Closing an energy window from both sides: two C–N π bonds and one Ni–C σ bond of NiCN⁺

NiCN⁺. It lies along z. Bond lengths in Å: Ni–C 1.84; C–N 1.17. We keep 6 electrons in 6 localized RHF/def2-SVP orbitals, and freeze the other 34. Filled in the mean field: 1 = σ(Ni–C), 2 = πx(C–N), 3 = πy(C–N). Empty: 4 = σ*(Ni–C), 5 = πx*(C–N), 6 = πy*(C–N).

H = Σ h_pq E_pq + ½ Σ (pq|rs)(E_pq E_rs − δ_qr E_ps), where E_pq = a_p†a_q + b_p†b_q, and a and b annihilate up and down electrons. Our bounds are for this finite model, defined by these rounded integrals, with h_pq = h_qp, (pq|rs) = (qp|rs) = (rs|pq) and all others zero. All energies are in millihartree.
h11 = −2953, h22 = −2806, h33 = −2806, h44 = −1806, h55 = −2508, h66 = −2508, h14 = 387, h25 = −107, h36 = −107
(11|11) = 607, (11|22) = 377, (11|33) = 377, (11|44) = 407, (11|55) = 409, (11|66) = 409, (22|22) = 512, (22|33) = 471, (22|44) = 246, (22|55) = 521, (22|66) = 484, (33|33) = 512, (33|44) = 246, (33|55) = 484, (33|66) = 521, (44|44) = 468, (44|55) = 262, (44|66) = 262, (55|55) = 559, (55|66) = 515, (66|66) = 559
(12|12) = 24, (13|13) = 24, (14|14) = 87, (15|15) = 39, (16|16) = 39, (23|23) = 20, (24|24) = 5, (25|25) = 154, (26|26) = 15, (34|34) = 5, (35|35) = 15, (36|36) = 154, (45|45) = 10, (46|46) = 10, (56|56) = 22
(11|14) = −94, (11|25) = 112, (11|36) = 112, (22|14) = −78, (22|25) = −32, (22|36) = −29, (33|14) = −78, (33|25) = −29, (33|36) = −32, (44|14) = 36, (44|25) = 60, (44|36) = 60, (55|14) = −90, (55|25) = −38, (55|36) = −34, (66|14) = −90, (66|25) = −34, (66|36) = −38
(12|15) = 29, (12|24) = −9, (12|45) = −13, (13|16) = 29, (13|34) = −9, (13|46) = −13, (14|25) = −33, (14|36) = −33, (15|24) = −12, (15|45) = −17, (16|34) = −12, (16|46) = −17, (23|26) = −2, (23|35) = −2, (23|56) = 19, (24|45) = 6, (25|36) = 124, (26|35) = 15, (26|56) = −2, (34|46) = 6, (35|56) = −2

We want a narrow window on the energy E of the lowest singlet. Is the lower bound or the trial state more at fault? The variational 2-RDM (two-electron reduced density matrix) lower bound, or bootstrap, is a semidefinite program. Its unknowns are the one- and two-body moments (expectation values), and it minimizes ⟨H⟩ under conditions that the true state meets. The moments that it finds, the minimizer, need not be those of any state. They can be taken real, and averaged over spin rotations and the changes of orbitals' signs that leave H unchanged. We start with the sum rules ⟨N⟩ = 6, ⟨E_pq N⟩ = 6⟨E_pq⟩ and ⟨S²⟩ = 0, and with ⟨O†O⟩ ≥ 0 for every O that removes two electrons (the P condition), adds two (Q) or moves one (G). At each step we try further conditions, going on to larger ones, up to a limit, if none gains much. We shortlist them by their results, and from that list keep the cheapest that gains at least three quarters as much as the best. We then try some larger trial states, and take the smallest that would gain more than that condition did. As if full CI were out of reach, we allow at most 148 coefficients.

For orbital 1, say, α1 = a1†a1, β1 = b1†b1, α1′ = 1 − α1, n1 = E11, m1 = 2 − n1, S1 is its spin, and z1 and d1 project on zero and double occupation. A configuration lists the number of electrons in each orbital. The upper bound comes from a cheap configuration-interaction (CI) trial state, here CI in the configurations 222000, 211011, 202020 and 220002, at −10812.858. Its main configurations, with their weights rounded down, are 222000 94.1%, 211011 2.2%, 202020 1.8%, 220002 1.8%. We start from the minimizer's likeliest configuration, and add others, now and later, in order of their gains in perturbation theory. Numbers are computed in floating point unless they are called proved. Proved bounds are rounded outwards. Unproved energies and gains can be off by 1 in their last digit, as we round them so that they add up. Working uses the printed numbers, an expectation value given without working uses the unrounded moments, and a 0 may be a small number rounded.

Step 1. P, Q and G give −10837.167, which leaves a gap of 24.309. We show a few of the moments, rounded, in units of 10⁻⁴. We mostly pick ones that differ a lot from the trial state's, or that a test below depends on.
moment | meaning | trial state | minimizer
m1 | holes in σ(Ni–C) | 0 | 281
n4 | electrons in σ*(Ni–C) | 0 | 281
z1 | σ(Ni–C) empty | 0 | 127
m1n4 | holes in σ(Ni–C) times electrons in σ*(Ni–C) | 0 | 501
E41² | a pair from σ(Ni–C) to σ*(Ni–C) | 0 | −1862
E42² | a pair from πx(C–N) to σ*(Ni–C) | 0 | 315
E12E54 | electrons from πx(C–N) to σ(Ni–C) and from σ*(Ni–C) to πx*(C–N) | 0 | 360
Against the trial state, the minimizer changes the terms of H that move no electrons by +32.40. Among the others, it saves most on moving a pair from σ(Ni–C) to σ*(Ni–C) (−16.20), then two electrons from πx(C–N) and πy(C–N) to πx*(C–N) and πy*(C–N) (−15.00), then two electrons from σ(Ni–C) and πx(C–N) to σ*(Ni–C) and πx*(C–N) (−5.73).
With K = n4 + n5 + n6 electrons excited, ⟨K(K − 1)⟩/⟨K⟩ would be 1 for double excitations alone. It is 1.00 in the trial state and 1.43 in the minimizer, whose excitations come in larger bunches.

Erdahl's T1 condition is ⟨O†O + OO†⟩ ≥ 0 for any sum O of products of three annihilators. The three-body terms cancel. T2 is like T1, but for products of a creator followed by two annihilators. The negative eigenvalues of the whole T1 matrix, over spin orbitals, add up to −1289 in those units, with most weight on products of the orbitals 145 (10%), 146 (10%), 144 (6%) and 235 (6%). Those of T2 add up to −6352, led by 2†14 (4%), 3†14 (4%), 1†14 (4%) and 5†25 (3%).

To find the numbered tests, we scan thousands of simple inequalities at the minimizer, and pick a few that it breaks, favouring short ones with a large estimated gain.

(1) This tests the amplitude for moving two electrons from πx(C–N) and σ*(Ni–C) to σ(Ni–C) and πx*(C–N) with the T2 operators u = b1†a1a4, v = b2†a1a5 and w = b3†a1a6, writing (u,v) for ⟨u†v + vu†⟩.
(u,u) = ⟨α1β1′α4 + α1′β1α4′⟩ = ⟨½ m1 − z1 + ⅔ S1·S4⟩ = ½(281) − 127 + ⅔(−18) = 1.5
(v,v) = ⟨α1β2′α5 + α1′β2α5′⟩ = ⟨½ m1 − ¼ m1m2 − ¼ m1n5 + ¼ m2n5 + ⅓ S1·S2 + ⅓ S1·S5 + ⅓ S2·S5⟩ = ½(281) − ¼(191) − ¼(208) + ¼(1260) + ⅓(−11) + ⅓(10) + ⅓(−179) ≈ 296
(w,w) = ⟨α1β3′α6 + α1′β3α6′⟩ = ⟨½ m1 − ¼ m1m3 − ¼ m1n6 + ¼ m3n6 + ⅓ S1·S3 + ⅓ S1·S6 + ⅓ S3·S6⟩ = ½(281) − ¼(191) − ¼(208) + ¼(1260) + ⅓(−11) + ⅓(10) + ⅓(−179) ≈ 296
(u,v) = ⟨−a5†b1†b2a4⟩ = ⟨−⅓ E12E54 − ⅙ E52E14⟩ = −⅓(360) − ⅙(−257) ≈ −77
(u,w) = ⟨−a6†b1†b3a4⟩ = ⟨−⅓ E13E64 − ⅙ E63E14⟩ = −⅓(360) − ⅙(−257) ≈ −77
(v,w) = ⟨−a6†b2†b3a5⟩ = ⟨−⅓ E23E65 − ⅙ E63E25⟩ = −⅓(−823) − ⅙(979) ≈ 111
For O = 7u + v + w, (O,O) = 49(1.5) + 296 + 296 + 14(−77) + 14(−77) + 2(111) = −1268.5, which is impossible. The trial state gives 547. Mixing in 1268.5/1815.5 ≈ 70% of the trial state would repair it, so alone it can close at most that much of the gap.

(2) This tests the amplitude for moving a pair from πx(C–N) to πx*(C–N) with the T1 operators u = a1a4b4, v = a1a5b5 and w = a1a2b2.
(u,u) = ⟨α1α4β4 + α1′α4′β4′⟩ = ⟨½ m1 + d4 − ½ m1n4⟩ = ½(281) + 97 − ½(501) = −13, which is already impossible
(v,v) = ⟨α1α5β5 + α1′α5′β5′⟩ = ⟨½ m1 + d5 − ½ m1n5⟩ = ½(281) + 248 − ½(208) = 284.5
(w,w) = ⟨α1α2β2 + α1′α2′β2′⟩ = ⟨1 − ½ m1 − m2 + z2 + ½ m1m2⟩ = 10000 − ½(281) − 781 + 232 + ½(191) = 9406
(u,v) = ⟨a5†b5†b4a4⟩ = ⟨½ E54²⟩ = ½(24) = 12
(u,w) = ⟨a4†b4†b2a2⟩ = ⟨½ E42²⟩ = ½(315) = 157.5
(v,w) = ⟨a5†b5†b2a2⟩ = ⟨½ E52²⟩ = ½(−2936) = −1468
For O = 13u − 5v − w, (O,O) = 169(−13) + 25(284.5) + 9406 − 130(12) − 26(157.5) + 10(−1468) = −6013.5, which is impossible. The trial state gives 1046. So alone it can close at most 6013.5/7059.5 ≈ 85% of the gap.

Braces limit O to some orbitals. Three sets in braces give the orbitals for each of O's three factors. Doublet or quartet limits O to that spin.
A condition's cost is its number of Lagrange multipliers: one for an equation or inequality, and r(r + 1)/2 for each spin block with r rows, which makes 2034 for P, Q and G. Its least eigenvalue is that of its matrix at the current minimizer, in the moments' units, with a row for each distinct product of operators. Its gain is the rise in the bound when we add it and solve again.
To search for good orbitals for a type of condition, we estimate the gains of many choices, solve with up to three of the most promising, and list the best. Other candidates may just take the orbitals of a numbered test. In all we solve with 13 conditions, and list 7.
condition | cost | least eigenvalue | gain
(2) alone | 1 | – | 0.289
(1) alone | 1 | – | 0.872
(1) with any coefficients | 6 | −26 | 1.054
T1 on {1}{2,4,5}{2,4,5} | 51 | −32 | 0.460
quartet T1 on {2,3,4,5,6} | 55 | −3.1 | 0.041
quartet T2 on {1,3}†{1,4,6}{3,4,6} | 78 | −25 | 0.782
doublet T2 on {2,3,5,6}†{4}{1,4} | 78 | −34 | 0.526
We keep (1) alone, and the gap falls to 23.437.

We can also lower the upper bound. The trial state has 5 coefficients, one for each spin-adapted configuration, and we try some with more.
trial state | coefficients | fall in energy
the same CI with 022200, 200022, 112110 and 121101 added | 11 | 12.372
CI with no singly occupied orbital (DOCI) | 20 | −13.005
CI with at most two singly occupied orbitals | 110 | −12.471
multireference CISD (up to two electrons moved from 222000, 211011 or 202020) | 137 | 16.366
We move to the same CI with 022200, 200022, 112110 and 121101 added, at −10825.230, and the gap falls to 11.065.

Step 2.
moment | meaning | trial state | minimizer
m1 | holes in σ(Ni–C) | 120 | 284
n4 | electrons in σ*(Ni–C) | 120 | 284
m1n5 | holes in σ(Ni–C) times electrons in πx*(C–N) | 18 | 280
E32E65 | electrons from πx(C–N) to πy(C–N) and from πx*(C–N) to πy*(C–N) | 0 | −137
E52E63 | electrons from πx(C–N) to πx*(C–N) and from πy(C–N) to πy*(C–N) | −2862 | −3272
⟨K(K − 1)⟩/⟨K⟩ is 1.51, against 1.11 in the trial state.

The negative eigenvalues of T1 add up to −1366, led by 145 (8%), 146 (8%), 235 (7%) and 236 (7%). Those of T2 add up to −6721, led by 1†23 (5%), 2†16 (4%), 3†15 (4%) and 2†14 (4%).

(3) This tests the amplitude for moving two electrons from πx(C–N) and πx*(C–N) to πy(C–N) and πy*(C–N) with the T1 operators u = a1a2a5 and v = a1a3a6.
(u,u) = ⟨α1α2α5 + α1′α2′α5′⟩ = ⟨½ n5 + ¼ m1m2 − ¼ m1n5 − ¼ m2n5 + ⅓ S1·S2 + ⅓ S1·S5 + ⅓ S2·S5⟩ = ½(788) + ¼(260) − ¼(280) − ¼(1271) + ⅓(−46) + ⅓(19) + ⅓(−169) ≈ 5.9
(v,v) = ⟨α1α3α6 + α1′α3′α6′⟩ = ⟨½ n6 + ¼ m1m3 − ¼ m1n6 − ¼ m3n6 + ⅓ S1·S3 + ⅓ S1·S6 + ⅓ S3·S6⟩ = ½(788) + ¼(260) − ¼(280) − ¼(1271) + ⅓(−46) + ⅓(19) + ⅓(−169) ≈ 5.9
(u,v) = ⟨a3†a6†a5a2⟩ = ⟨⅙ E32E65 − ⅙ E62E35⟩ = ⅙(−137) − ⅙(−31) ≈ −17.7
For O = u + v, (O,O) = 5.9 + 5.9 + 2(−17.7) = −23.6, which is impossible. The trial state gives 19.6. So alone it can close at most 23.6/43.2 ≈ 55% of the gap.

(4) This tests the amplitude for moving two electrons from πx(C–N) and πx*(C–N) to πy(C–N) and πy*(C–N) with the T2 operators u = b4†a2a5, v = b4†a3a6 and w = b5†a4a5.
(u,u) = ⟨α2β4′α5 + α2′β4α5′⟩ = ⟨½ n5 + ¼ m2n4 − ¼ m2n5 − ¼ n4n5 + ⅓ S2·S4 + ⅓ S2·S5 + ⅓ S4·S5⟩ = −2, which is already impossible
(v,v) = ⟨α3β4′α6 + α3′β4α6′⟩ = ⟨½ n6 + ¼ m3n4 − ¼ m3n6 − ¼ n4n6 + ⅓ S3·S4 + ⅓ S3·S6 + ⅓ S4·S6⟩ = −2, which is already impossible
(w,w) = ⟨α4α5β5′ + α4′α5′β5⟩ = ⟨½ n5 − d5 + ⅔ S4·S5⟩ = 111
(u,v) = ⟨a3†a6†a5a2⟩ = ⟨⅙ E32E65 − ⅙ E62E35⟩ = −18
(u,w) = ⟨−a4†b4†b5a2⟩ = ⟨−½ E42E45⟩ = 10
(v,w) = 0
For O = 7u + 7v − w, (O,O) = 49(−2) + 49(−2) + 111 + 98(−18) − 14(10) − 14(0) = −1989, which is impossible. The trial state gives 1077.

T2′ extends T2 by letting each of its two squares add its own single annihilators, on any of the same orbitals, to O.
We solve with 13 conditions, and list 7.
condition | cost | least eigenvalue | gain
(3) alone | 1 | – | 0.336
(3) with any coefficients | 3 | −12 | 0.336
(1) with any coefficients | 6 | −6.9 | 0.182
(4) with any coefficients | 6 | −20 | 0.422
quartet T1 on {1,2,3,5,6} | 55 | −12 | 0.336
T2′ on {5}†{3,6}{3,6} | 56 | −21 | 0.109
doublet T1 on {5,6}{1,2,3}{1,2,3} | 171 | −46 | 1.058
We keep doublet T1 on {5,6}{1,2,3}{1,2,3}, and the gap falls to 10.007.

trial state | coefficients | fall in energy
the same CI with 022020 and 022002 added | 13 | 1.369
CI with a fixed number of electrons in each group of orbitals (2 in {1,4}, 2 in {2,5}, 2 in {3,6}) | 37 | 2.534
CISD (up to two electrons moved from 222000) | 55 | −0.924
multireference CISD (up to two electrons moved from 222000, 211011 or 202020) | 137 | 3.994
We move to the same CI with 022020 and 022002 added, at −10826.599, and the gap falls to 8.638.

Step 3.
moment | meaning | trial state | minimizer
m1 | holes in σ(Ni–C) | 135 | 276
n4 | electrons in σ*(Ni–C) | 119 | 246
m1n4 | holes in σ(Ni–C) times electrons in σ*(Ni–C) | 203 | 426
E51² | a pair from σ(Ni–C) to πx*(C–N) | −385 | −731
E52E63 | electrons from πx(C–N) to πx*(C–N) and from πy(C–N) to πy*(C–N) | −2863 | −3318
Against the trial state, the minimizer changes the terms of H that move no electrons by +15.72. Among the others, it saves most on moving two electrons from πx(C–N) and πy(C–N) to πx*(C–N) and πy*(C–N) (−10.68), then a pair from σ(Ni–C) to σ*(Ni–C) (−3.25).
⟨K(K − 1)⟩/⟨K⟩ is 1.39, against 1.11 in the trial state.

The negative eigenvalues of T1 add up to −976, led by 234 (8%), 124 (7%), 134 (7%) and 156 (6%). Those of T2 add up to −4735, led by 5†14 (3%), 6†14 (3%), 4†56 (3%) and 1†14 (3%).

(5) This tests the amplitude for moving a pair from σ(Ni–C) to πx*(C–N) with the T1 operators u = a1b1a4, v = a4a5b5 and w = a4a6b6.
(u,u) = ⟨α1β1α4 + α1′β1′α4′⟩ = ⟨½ n4 + z1 − ½ m1n4⟩ = 8
(v,v) = ⟨α4α5β5 + α4′α5′β5′⟩ = ⟨1 − ½ n4 − n5 + d5 + ½ n4n5⟩ = 9420
(w,w) = ⟨α4α6β6 + α4′α6′β6′⟩ = ⟨1 − ½ n4 − n6 + d6 + ½ n4n6⟩ = 9420
(u,v) = ⟨a5†b5†b1a1⟩ = ⟨½ E51²⟩ = −365
(u,w) = ⟨a6†b6†b1a1⟩ = ⟨½ E61²⟩ = −365
(v,w) = ⟨a6†b6†b5a5⟩ = ⟨½ E65²⟩ = 55
For O = 20u + v + w, (O,O) = 400(8) + 9420 + 9420 + 40(−365) + 40(−365) + 2(55) = −7050, which is impossible. The trial state gives 6780.

(6) X = m1 − n4, or 2 less the electrons in σ(Ni–C) and σ*(Ni–C), takes integer values, so X² ≥ X.
⟨X⟩ = ⟨m1 − n4⟩ = 276 − 246 = 30
⟨X²⟩ = ⟨m1 + n4 + 2 z1 + 2 d4 − 2 m1n4⟩ = 276 + 246 + 2(98) + 2(70) − 2(426) = 6
⟨½X(X − 1)⟩ = ½(6) − ½(30) = −12, which is impossible. The trial state gives 8.

We can ask that a few orbitals have a positive reduced density matrix, with only the electron numbers and spins that the other orbitals can complete. Its higher moments are new unknowns, shared with any other condition on those orbitals. A density matrix has a row for each allowed state. Higher moments are chosen to make the least eigenvalue as large as possible, even where kept conditions share them.
We solve with 13 conditions, and list 8.
condition | cost | least eigenvalue | gain
(4) with any coefficients | 6 | −5.8 | 0.048
(6) for every choice of orbitals | 15 | – | 0.074
T1 on {4}{1,5,6}{1,5,6} | 51 | −21 | 0.375
doublet T1 on {1,5}{1,2,5}{2,4,5} | 136 | −24 | 0.473
T1 on {1,4,5,6} | 220 | −21 | 0.486
quartet T2 on {1,2,3,5}†{1,3,6}{2,3,6} | 300 | −18 | 0.311
density matrices of {1,2,4}, {1,4,5} and {1,4,6} | 315 | −2.2 | 0.732
T2′ on {1,2,4}†{1}{2,4,5} | 396 | −24 | 0.210
We keep the density matrices of {1,2,4}, {1,4,5} and {1,4,6}, and the gap falls to 7.906.

trial state | coefficients | fall in energy
the same CI with 122100 and 011211 added | 16 | 0.928
CI with a fixed number of electrons in each group of orbitals (2 in {1,4}, 2 in {2,5}, 2 in {3,6}) | 37 | 1.165
CISDT (up to three electrons moved from 222000) | 120 | −1.911
multireference CISD (up to two electrons moved from 222000, 211011 or 202020) | 137 | 2.625
We move to the same CI with 122100 and 011211 added, at −10827.527, and the gap falls to 6.978.

Step 4.
moment | meaning | trial state | minimizer
m1 | holes in σ(Ni–C) | 167 | 268
z1 | σ(Ni–C) empty | 60 | 90
m1m3 | holes in σ(Ni–C) times holes in πy(C–N) | 23 | 164
E13E64 | electrons from πy(C–N) to σ(Ni–C) and from σ*(Ni–C) to πy*(C–N) | 239 | 400
E52E63 | electrons from πx(C–N) to πx*(C–N) and from πy(C–N) to πy*(C–N) | −2894 | −3298
⟨K(K − 1)⟩/⟨K⟩ is 1.34, against 1.11 in the trial state.

The negative eigenvalues of T1 add up to −782, led by 234 (7%), 124 (7%), 134 (6%) and 346 (6%). Those of T2 add up to −3618, led by 3†36 (3%), 6†36 (3%), 1†14 (2%) and 5†25 (2%).

(7) This tests the amplitude for moving two electrons from πy(C–N) and σ*(Ni–C) to σ(Ni–C) and πy*(C–N) with the T2 operators u = b1†a1a4, v = b2†a1a5 and w = b3†a1a6.
(u,u) = ⟨α1β1′α4 + α1′β1α4′⟩ = ⟨½ m1 − z1 + ⅔ S1·S4⟩ = 35
(v,v) = ⟨α1β2′α5 + α1′β2α5′⟩ = ⟨½ m1 − ¼ m1m2 − ¼ m1n5 + ¼ m2n5 + ⅓ S1·S2 + ⅓ S1·S5 + ⅓ S2·S5⟩ = 290
(w,w) = ⟨α1β3′α6 + α1′β3α6′⟩ = ⟨½ m1 − ¼ m1m3 − ¼ m1n6 + ¼ m3n6 + ⅓ S1·S3 + ⅓ S1·S6 + ⅓ S3·S6⟩ = 282
(u,v) = ⟨−a5†b1†b2a4⟩ = ⟨−⅓ E12E54 − ⅙ E52E14⟩ = −89
(u,w) = ⟨−a6†b1†b3a4⟩ = ⟨−⅓ E13E64 − ⅙ E63E14⟩ = −90
(v,w) = ⟨−a6†b2†b3a5⟩ = ⟨−⅓ E23E65 − ⅙ E63E25⟩ = 102
For O = 6u + v + w, (O,O) = 36(35) + 290 + 282 + 12(−89) + 12(−90) + 2(102) = −112, which is impossible. The trial state gives 178. So alone it can close at most 112/290 ≈ 39% of the gap.

We solve with 12 conditions, and list 6.
condition | cost | least eigenvalue | gain
(7) alone | 1 | – | 0.155
quartet T1 | 210 | −5.6 | 0.054
T1 on {1,4,5,6} | 220 | −6.4 | 0.114
T2′ on {3,6}†{1,4}{3,6} | 336 | −44 | 0.178
quartet T2 on {1,2,4,5}†{1,4,5,6}{3,4,5,6} | 820 | −14 | 0.551
doublet T1 on {1,2,3}{1,4,5}{2,5,6} | 946 | −30 | 0.716
We keep quartet T2 on {1,2,4,5}†{1,4,5,6}{3,4,5,6}, and the gap falls to 6.427.

trial state | coefficients | fall in energy
the same CI with 101121, 110112, 220020 and 202002 added | 22 | 1.140
the same CI with 101121, 110112, 220020, 202002, 002220, 020202, 021021 and 012012 added | 26 | 1.753
CI with a fixed number of electrons in each group of orbitals (2 in {1,4}, 2 in {2,5}, 2 in {3,6}) | 37 | 0.237
multireference CISD (up to two electrons moved from 222000, 211011 or 202020) | 137 | 1.697
We move to the same CI with 101121, 110112, 220020 and 202002 added, at −10828.667, and the gap falls to 5.287.

Step 5.
moment | meaning | trial state | minimizer
n4 | electrons in σ*(Ni–C) | 160 | 238
n4n6 | electrons in σ*(Ni–C) times electrons in πy*(C–N) | 31 | 163
S2·S5 | spin correlation of πx(C–N) and πx*(C–N) | −154 | −185
E12E54 | electrons from πx(C–N) to σ(Ni–C) and from σ*(Ni–C) to πx*(C–N) | 267 | 384
E52E63 | electrons from πx(C–N) to πx*(C–N) and from πy(C–N) to πy*(C–N) | −2939 | −3227
Against the trial state, the minimizer changes the terms of H that move no electrons by +11.23. Among the others, it saves most on moving two electrons from πx(C–N) and πy(C–N) to πx*(C–N) and πy*(C–N) (−6.65), then a pair from πy(C–N) to πy*(C–N) (−2.78).

The negative eigenvalues of T1 add up to −626, led by 134 (9%), 145 (8%), 124 (8%) and 256 (7%). Those of T2 add up to −2660, led by 6†14 (5%), 6†36 (3%), 5†25 (3%) and 3†14 (3%).

(8) This tests the amplitude for moving two electrons from πx(C–N) and σ*(Ni–C) to σ(Ni–C) and πx*(C–N) with the T2 operators u = b2†a2a5, v = b6†a5a6 and w = b1†a2a4.
(u,u) = ⟨α2β2′α5 + α2′β2α5′⟩ = ⟨½ m2 − z2 + ⅔ S2·S5⟩ = ½(754) − 222 + ⅔(−185) ≈ 32
(v,v) = ⟨α5α6β6′ + α5′α6′β6⟩ = ⟨½ n6 − d6 + ⅔ S5·S6⟩ = ½(778) − 240 + ⅔(−97) ≈ 84
(w,w) = ⟨β1′α2α4 + β1α2′α4′⟩ = ⟨½ m2 − ¼ m1m2 + ¼ m1n4 − ¼ m2n4 + ⅓ S1·S2 + ⅓ S1·S4 + ⅓ S2·S4⟩ = ½(754) − ¼(134) + ¼(371) − ¼(137) + ⅓(−31) + ⅓(−15) + ⅓(4) = 388
(u,v) = ⟨a2†b6†b2a6⟩ = ⟨−⅔ S2·S6⟩ = −⅔(71) ≈ −47
(u,w) = ⟨−a5†b1†b2a4⟩ = ⟨−⅓ E12E54 − ⅙ E52E14⟩ = −⅓(384) − ⅙(−261) = −84.5
(v,w) = 0
For O = 4u + 2v + w, (O,O) = 16(32) + 4(84) + 388 + 16(−47) + 8(−84.5) + 4(0) = −192, which is impossible. The trial state gives 164.

We solve with 10 conditions, and list 6.
condition | cost | least eigenvalue | gain
quartet T1 | 210 | −4.9 | 0.011
T2 on {1,2,6}†{2,6}{4,5} | 378 | −9.8 | 0.051
density matrices of {2,3,5}, {2,3,6}, {2,5,6} and {3,4,6} | 420 | −0.79 | 0.082
doublet T1 on {1,2,3}{1,4,5}{2,5,6} | 946 | −24 | 0.367
T2′ on {1,2,5}†{1,4}{1,2,4,5} | 1110 | −38 | 0.231
doublet T1 on {1,2,6}{1,4,5}{2,3,5,6} | 1225 | −25 | 0.581
We keep doublet T1 on {1,2,6}{1,4,5}{2,3,5,6}, and the gap falls to 4.706.

trial state | coefficients | fall in energy
the same CI with 002220 and 020202 added | 24 | 0.492
the same CI with 002220, 020202, 111111, 012210 and 021201 added | 31 | 0.672
the same CI with 002220, 020202, 111111, 012210, 021201, 021021, 012012, 102120 and 120102 added | 35 | 0.922
multireference CISD (up to two electrons moved from 222000 or 211011) | 129 | 0.236
We move to the same CI with 002220, 020202, 111111, 012210 and 021201 added, at −10829.339, and the gap falls to 4.034.

We stop here, at our limit of five steps.

These five additions cost 2532. Leaving out each addition in turn would lose 0.054, 0.204, 0.415, 0.177 and 0.581. For comparison, with the last trial state, P, Q and G would leave 3.344 with all of T1 at a cost of 2695, or 1.310 with all of T2′ at a cost of 30201.

For the conditions that we kept, the Lagrange multipliers write H as a constant plus terms with nonnegative expectation values (a sum-of-squares certificate, too long to print). Rounding them and the trial state, checking in exact arithmetic and rounding the result outwards proves −10833.373 ≤ E ≤ −10829.338.
Evaluating the certificate in the trial state shows where the remaining gap is, rounded so as to add up: 0.176 in P, 0.442 in Q, 2.433 in G, 0.099 in (1), 0.126 in doublet T1 on {5,6}{1,2,3}{1,2,3}, 0.211 in the density matrices of {1,2,4}, {1,4,5} and {1,4,6}, 0.093 in quartet T2 on {1,2,4,5}†{1,4,5,6}{3,4,5,6} and 0.454 in doublet T1 on {1,2,6}{1,4,5}{2,3,5,6}. Full CI, which is affordable here, gives −10829.755, so 0.416 of the gap is the trial state's own error.